Effective mass along ∇x from the ground state's density, in a hexagonal lattice with space group P31c

In the infinite continuum, H = −∇² + (∇²√ρ)/√ρ has ground state √ρ, where

ρ = 1 + 0.15 C₁ − 0.1 C₂ − 0.25 C₃
C₁ = [sin x − sin y − sin(x − y)] sin z
C₂ = sin(2x − y) − sin(x − 2y) − sin(x + y)
C₃ = [sin 2x − sin 2y − sin(2x − 2y)] cos z

The coordinates are the phases of the reciprocal basis vectors, in which ∇² = ∂x² + ∂x∂y + ∂y² + 1.5∂z². For small k along ∇x the lowest band is φ|k|². Bound φ = m/m*, which is also a mean-field condensate's superfluid fraction at this density.

Bounds and percentage ranges are rounded outwards (lower limits down, upper ones up). Percentages come from the printed numbers.

For periodic u, the state √ρ exp(iκ(x + u)) has energy κ²J, where J = ⟨ρ|∇(x + u)|²⟩ is a mean over the cell. The best u is exact to order κ², so φ = min J. Subdividing the cell proves 0.24 ≤ ρ ≤ 1.76, so φ ≥ 0.24. By Cauchy–Schwarz, any conserved current also gives a lower bound. A uniform one gives φ ≥ 1/⟨1/ρ⟩ ≥ 0.90. At fixed x, ρ averages to 1, so no u(x) improves on φ ≤ 1.

Any u has a residual r = ∇·ρ∇(x + u), and correcting it would lower J by exactly ⟨r (−∇·ρ∇)⁻¹ r⟩. Replacing ρ there by its extremes puts the minimum between J − R/0.24 and J − R/1.76, where R = ⟨r (−∇²)⁻¹ r⟩. These 25 waves are needed, with −∇²f = tf:

wave | t | mean square
f₁ = cos x sin z | 2.5 | 1/4
f₂ = sin(y − z) − sin(x − y + z) | 2.5 | 1
f₃ = sin(y + z) − sin(x − y − z) | 2.5 | 1
f₄ = cos(2x − y) − cos(x + y) | 3 | 1
f₅ = cos 2x cos z | 5.5 | 1/4
f₆ = cos(2y − z) + cos(2x − 2y + z) | 5.5 | 1
f₇ = cos(2y + z) + cos(2x − 2y − z) | 5.5 | 1
f₈ = sin 2y + sin(2x − 2y) | 4 | 1
f₉ = sin x sin 2z | 7 | 1/4
f₁₀ = sin(3x − 2y + z) − sin(x + 2y − z) | 8.5 | 1
f₁₁ = sin(3x − 2y − z) − sin(x + 2y + z) | 8.5 | 1
f₁₂ = cos(2x − y + 2z) − cos(x + y − 2z) | 9 | 1
f₁₃ = cos(2x − y − 2z) − cos(x + y + 2z) | 9 | 1
f₁₄ = sin(2y − 2z) + sin(2x − 2y + 2z) | 10 | 1
f₁₅ = sin(2y + 2z) + sin(2x − 2y − 2z) | 10 | 1
f₁₆ = sin(4x − 2y) + sin(2x + 2y) | 12 | 1
f₁₇ = cos(3x − y + 2z) − cos(2x + y − 2z) | 13 | 1
f₁₈ = cos(3x − y − 2z) − cos(2x + y + 2z) | 13 | 1
f₁₉ = sin(4x − y + z) − sin(3x + y − z) | 14.5 | 1
f₂₀ = sin(4x − y − z) − sin(3x + y + z) | 14.5 | 1
f₂₁ = sin 3x sin 2z | 15 | 1/4
f₂₂ = sin 4x | 16 | 1/2
f₂₃ = sin(4x − 2y + 2z) + sin(2x + 2y − 2z) | 18 | 1
f₂₄ = sin(4x − 2y − 2z) + sin(2x + 2y + 2z) | 18 | 1
f₂₅ = sin 4x cos 2z | 22 | 1/4

∇x·∇C₁ = f₁ + 0.25 f₂ − 0.25 f₃, ∇x·∇C₂ = 1.5 f₄ and ∇x·∇C₃ = 2 f₅ − 0.5 f₆ − 0.5 f₇. So u = 0 has r = 0.15 f₁ + 0.0375 f₂ − 0.0375 f₃ − 0.15 f₄ − 0.5 f₅ + 0.125 f₆ + 0.125 f₇ and R = 0.15²×(1/4)/2.5 + 0.0375²×1/2.5 + 0.0375²×1/2.5 + 0.15²×1/3 + 0.5²×(1/4)/5.5 + 0.125²×1/5.5 + 0.125²×1/5.5 ≈ 0.02792, giving 0.883 ≤ φ ≤ 0.985, which gains nothing from below. Next vary u in f₅.

−∇·(C₁∇f₅) = −(5/4) f₉ − (3/4) f₁₂ + (3/4) f₁₃ + f₁₇ − f₁₈ + (9/4) f₂₁
−∇·(C₂∇f₅) = −(5/8) f₂ − (5/8) f₃ − (11/8) f₁₀ − (11/8) f₁₁ + (17/8) f₁₉ + (17/8) f₂₀
−∇·(C₃∇f₅) = (1/2) f₈ + (5/8) f₁₄ + (5/8) f₁₅ − (3/2) f₁₆ + 2 f₂₂ − (9/8) f₂₃ − (9/8) f₂₄ + (11/4) f₂₅

With coefficient c₅, J = 1 + 0.25 c₅ + 1.375 c₅². Near its minimum, u = −0.091 f₅ has J ≈ 0.9886 and
r = 0.15 f₁ + 0.0431875 f₂ − 0.0318125 f₃ − 0.15 f₄ + 0.0005 f₅ + 0.125 f₆ + 0.125 f₇ − 0.011375 f₈ − 0.0170625 f₉ + 0.0125125 f₁₀ + 0.0125125 f₁₁ − 0.0102375 f₁₂ + 0.0102375 f₁₃ − 0.01421875 f₁₄ − 0.01421875 f₁₅ + 0.034125 f₁₆ + 0.01365 f₁₇ − 0.01365 f₁₈ − 0.0193375 f₁₉ − 0.0193375 f₂₀ + 0.0307125 f₂₁ − 0.0455 f₂₂ + 0.02559375 f₂₃ + 0.02559375 f₂₄ − 0.0625625 f₂₅.
Then R ≈ 0.0171 (its largest parts being 44% from f₄, 17% from f₆ and 17% from f₇), so 0.917 ≤ φ ≤ 0.979. The best u has the symmetry of ∇x·∇ρ, and all such waves up to a cutoff give:

symmetrized waves in u | J ≤ | φ ≥ | φ ≤ | width/(1 − φ) | time
30 with t ≤ 5.5 | 0.9720 | 0.9667 | 0.9713 | 16% | 1 ms
67 with t ≤ 10 | 0.9717 | 0.9676 | 0.9712 | 12% | 2 ms
150 with t ≤ 17.5 | 0.9709 | 0.9696 | 0.9708 | 4.1% | 3 ms
311 with t ≤ 28.5 | 0.97059 | 0.97039 | 0.97056 | 0.58% | 5 ms

So 1.03033 ≤ m*/m ≤ 1.03052. The table's percentages take 1 − φ as 0.02944. Second order in ρ − 1 gives 1 − 0.02792, which is provably too high, by 5.1% to 5.8% of 1 − φ. Along ∇z, φ lies in [0.9756, 0.9757], so that direction is lighter.

Changing the modulation gives:

ρ | second order | certified φ
1 + 0.075 C₁ − 0.05 C₂ − 0.125 C₃ | 0.9930 | [0.9929, 0.9930]
1 − 0.1 C₂ − 0.25 C₃ | 0.9755 | [0.9742, 0.9744]
1 + 0.15 C₁ − 0.25 C₃ | 0.9796 | [0.9784, 0.9787]
1 + 0.15 C₁ − 0.1 C₂ | 0.9891 | [0.9889, 0.9890]